Extended Bose–Hubbard model on the breathing kagome lattice at filling 1/2

Each site of the infinite breathing kagome lattice (up and down triangles share corners) holds any number of bosons, n = b†b. A site has 2 up bonds and 2 down bonds.
H = −Σ_up K_ij − 2 Σ_down K_ij + 3 Σ_up n_i n_j + 6 Σ_down n_i n_j + Σ u_i, with K_ij = b_i†b_j + h.c. and u = 10n(n − 1).
Bound e, the lowest energy per site at mean density ⟨n⟩ = 1/2.

Bounds and percentage ranges are rounded outwards (lower ends down, upper ends up). Gaps and other percentages come from the printed numbers.

Anderson's bound writes H as a sum of overlapping cluster Hamiltonians h, each at least its lowest level. Single bonds need no chemical potential here. Each h conserves N = Σ n, so small N can be diagonalized (levels at or near the minimum are rounded down, to certified floors). For the tail of large N, h is bounded by a sum of one-site floors, since ±K_ij ≤ n_i + n_j, and n_i n_j ≥ 0.
An up bond has h = −K₁₂ + 3n₁n₂ + (1/6)(u₁ + u₂). On |1, 1⟩, |2, 0⟩ (symmetrized) it is [3, −2; −2, 10/3]. For N = 0…2 the lowest levels are 0, −1.0001, 1.16. For whole n the floor is (5/3)n² − (8/3)n ≥ 2n − 3 on each end, so h ≥ 2N − 6, which is at least 0 from N = 3 on.
A down bond has 2 times the h of an up bond.
So e ≥ −1.0001 − 2.0002 ≥ −3.001.

For the star of bonds around a site, let h be 0.6u − 3n at the centre, plus the mean of 0.14u − 1.14n − K + 3n n_centre over its 2 up neighbours, plus the mean of 0.26u − 1.91n − 2K + 6n n_centre over its 2 down neighbours. For N = 0…5 the lowest levels are 0, −3.8448, −3.8458, −3.814, −3.841, −3.102, and none is below −2.079 from there to N = 11. For whole n the floor is 6n² − 12n ≥ 3n − 9 on the centre, 0.7n² − 1.77n ≥ 3n − 8.01 on each of 2 tips and 1.3n² − 3.255n ≥ 3n − 7.31 on each of 2 tips, so h ≥ 3N − 39.64, which is at least −3.64 from N = 12 on. The stars add up to H with u replaced by u − 6.05n, so e ≥ 3.025 − 3.8458 ≥ −0.821.

Trial states bound e from above. The best Gutzwiller product of one-site states that was found has probabilities P(0), P(1), … ≈ 0.520, 0.461, 0.019, <0.001, … with |⟨b⟩| = 0.63. From its unrounded amplitudes, on-site energy 0.396, neighbours' interaction 2.25 and hopping −2.35 give e ≤ 0.296. Products of clusters of 2 sites, holding 1/6 of the up bonds and 1/3 of the down bonds, give 0.077. Those of 3 sites, holding all the down bonds, give −0.283.

In the table, a cluster's bonds first have equal weights within a class, each with its share of its ends. Then each u, n, K_ij and n_i n_j gets its own weight. The chemical potential is optimized for every entry. Sectors up to the listed N are certified one by one, on symmetric states, which hold the lowest level by Perron–Frobenius. A double star is a bond and every bond that touches it. A star's rim is the bonds among its tips. 'With all neighbours' adds every adjacent site, and all bonds among them. An asterisk means that the tail's floor is reached, so a higher N could do better. Gaps from the reweighted bounds to −0.283 are relative to T = 2.38, the size of the hopping energy in the cluster product.
clusters | sites | N ≤ | states in the largest sector | e ≥ (equal) | e ≥ (reweighted) | gap | seconds
bonds | 2, 2 | 24 | 13 | −3.001 | −3.001 | 114% | 0.2
triangles | 3, 3 | 5 | 5 | −1.086 | −1.086 | 34% | 0.07
stars | 5 | 11 | 448 | −0.882 | −0.819 | 23% | 0.9
stars with their rims | 5 | 15 | 1200 | −0.863 | −0.730 | 19% | 2
double stars | 7, 7 | 21 | 46627 | −0.783 | −0.643 | 15% | 66
bonds with all neighbours | 7, 7 | 21 | 46627 | −0.789 | −0.625 | 14% | 44
triangles with all neighbours | 9, 9 | 16 | 26598 | −0.846* | −0.658* | 16% | 20

Once averaged over the lattice's symmetries, a state has the same ⟨n⟩, ⟨u⟩ and ⟨K⟩ throughout each class, and reweighting exploits that. The optimum of the equally weighted bonds with all neighbours has these uncertified averages:
part | averages | its best share of the class's u or K
α: 2 sites of degree 4 | ⟨n⟩ = 0.51, ⟨u⟩ = 0.49 | 0.62
β: 1 site of degree 2 | ⟨n⟩ = 0.55, ⟨u⟩ = 0.44 | 0.05
γ: 4 sites of degree 2 | ⟨n⟩ = 0.58, ⟨u⟩ = 0.65 | 0.32
1 up bond α–α | ⟨K⟩ = 0.60 | 0.74
2 up bonds α–β | ⟨K⟩ = 0.84 | 0.25
4 down bonds α–γ | ⟨K⟩ = 0.97 | 0.98
2 down bonds γ–γ | ⟨K⟩ = 1.11 | <0.01
δ: 2 sites of degree 4 | ⟨n⟩ = 0.44, ⟨u⟩ = 0.34 | 0.01
ε: 4 sites of degree 2 | ⟨n⟩ = 0.42, ⟨u⟩ = 0.08 | <0.01
ζ: 1 site of degree 2 | ⟨n⟩ = 0.44, ⟨u⟩ = 0.17 | <0.01
1 down bond δ–δ | ⟨K⟩ = 0.76 | 0.02
4 up bonds δ–ε | ⟨K⟩ = 0.65 | 0.01
2 down bonds δ–ζ | ⟨K⟩ = 0.81 | <0.01
2 up bonds ε–ε | ⟨K⟩ = 0.84 | <0.01
After reweighting, ⟨u⟩ = 0.35 to 0.41 on sites, ⟨K⟩ = 0.76 to 0.87 on up bonds and ⟨K⟩ = 0.89 to 0.92 on down bonds. Leaving the weights of n, of u or of the bonds unoptimized gives −0.637, −0.687 or −0.781. With all weights free, also making equivalent sites agree on every P(n) up to n = 4 adds nothing visible. Thus −0.625 ≤ e ≤ −0.283, and the Gutzwiller bound is too high by 24% to 39% of T.

With the hopping scaled by s, using reweighted stars with their rims:
s | e ≥ | Gutzwiller e ≤ | its largest |⟨b⟩|
1/4 | 1.064 | 1.466 | 0.51
1/2 | 0.519 | 1.302 | 0.48
3/4 | −0.087 | 0.863 | 0.60
5/4 | −1.396 | −0.308 | 0.64
3/2 | −2.080 | −0.941 | 0.66
2 | −3.480 | −2.263 | 0.67
As e is concave in s, the true hopping energy at s = 1 is at least (−3.48 + 0.283)/1 = −3.197 and at most (−0.283 − 1.064)/0.75 = −1.796.